Laser alignment of dithioformic acid at 10 GW/cm²

Treat dithioformic acid (SMILES S=CS), with the dihedral S–C–S–H near 0°, as a rigid rotor with polarizabilities 12.83, 7.44 and 6 Å³ along its principal axes of inertia a, b and c (B3LYP/def2-SVPD), in a linearly polarized, nonresonant laser. With no angular momentum about the polarization, a state is a function of the polarization's direction n = (x, y, z) in that frame. In GHz, with L = −i n×∇ on the unit sphere, rounded rotational constants, a coupling of 0.3163 per Å³·GW/cm² and an isotropic shift dropped,

H = 49.8 L_x² + 3.38 L_y² + 3.16 L_z² − 21.6x² − 4.6y².

Ignoring nuclear spin, bound the ground level E, the distance δ to the lowest level that is odd under n → −n, and the alignment ⟨x²⟩. All claims are about this model, not about experiment.

Bounds, including derived ones, are rounded outwards (lower ones down, upper ones up). Percentages come from the printed numbers.

Write X = x², Y = y² and Z = z², so that X + Y + Z = 1. Since ‖(iL_x − w·yz)ψ‖² ≥ 0, L_x² ≥ w(Z − Y) − w²YZ for any real w, and cyclically for the other axes. The choices w = (−0.0347, 1.76, −1.7253) give

49.8 L_x² ≥ −1.72806(Z − Y) − 0.059963682YZ,
3.38 L_y² ≥ 5.9488(X − Z) − 10.469888ZX,
3.16 L_z² ≥ −5.451948(Y − X) − 9.4062458844XY,

so H ≥ U ≈ −10.199X − 8.324Y − 7.677Z − 0.06YZ − 10.47ZX − 9.406XY. A quadratic on a triangle is lowest at a corner, or at a stationary point of an edge or of the inside. The corners give −10.199, −8.324 and −7.677, and the stationary points −11.707 at (0.62, 0, 0.38), −11.707 at (0.6, 0.4, 0) and −11.708 at (0.612, 0.165, 0.223). Hence E ≥ −11.71, where the potential alone gives −21.6.

The table shows what each square is worth, with the other w's optimized again. If the w's add to zero, U is the local energy of the exponential of a quadratic form, as in Barta's method. Slack is the distance to the best upper bound below, −10.632752092, relative to the zero-point energy 11.0.

choice | bound | slack
all three free | −11.71 | 9.8%
sum zero: (−0.0347, 1.76, −1.7253) | −11.71 | 9.8%
without 49.8 L_x² | −11.77 | 10%
without 3.38 L_y² | −13.95 | 30%
without 3.16 L_z² | −13.78 | 29%

Here the third free parameter gains almost nothing over Barta's form.

From above, a constant has energy −26.2/3, so E ≤ −8.73, too high by 17% of the zero-point energy. To converge, keep the spherical harmonics of one parity up to degree J (Ritz's upper bound), and among the rest replace the potential by −21.6. That lowers H and leaves only degree J + 2 coupled, while higher degrees lie above 3.16(J + 4)(J + 5) − 21.6.

J (even, odd) | E | odd level | δ | time
0, 1 | [−12.1, −8.7] | [−8.33, −7.33] | [0.3, 4.8] | 10 ms
2, 3 | [−10.640, −10.595] | [−8.0739, −8.0680] | [2.521, 2.572] | 10 ms
4, 5 | [−10.63276, −10.63264] | [−8.0733007, −8.0732928] | [2.55933, 2.55947] | 10 ms
6, 7 | [−10.632752173, −10.632752092] | [−8.0733002351, −8.0733002290] | [2.55945, 2.55946] | 20 ms

This passes the three squares at J = 2. Without the laser δ would be 6.54, so it is now 0.39 of that. E is concave in the coefficient 21.6 of −x², with slope −⟨x²⟩. It is at least −10.52636 at 21.4 and −10.73955 at 21.8, and at most −10.63275 midway. So (−10.52636 + 10.63275)/0.2 ≤ ⟨x²⟩ ≤ (−10.63275 + 10.73955)/0.2, and the a axis of dithioformic acid has 0.5319 ≤ ⟨x²⟩ ≤ 0.5340. The last Ritz state has means (0.533, 0.235, 0.232) for (X, Y, Z), uncertified.

Gaps and ratios use the printed bounds unless stated. Intermediate decimals and uncertified values are each rounded from full precision.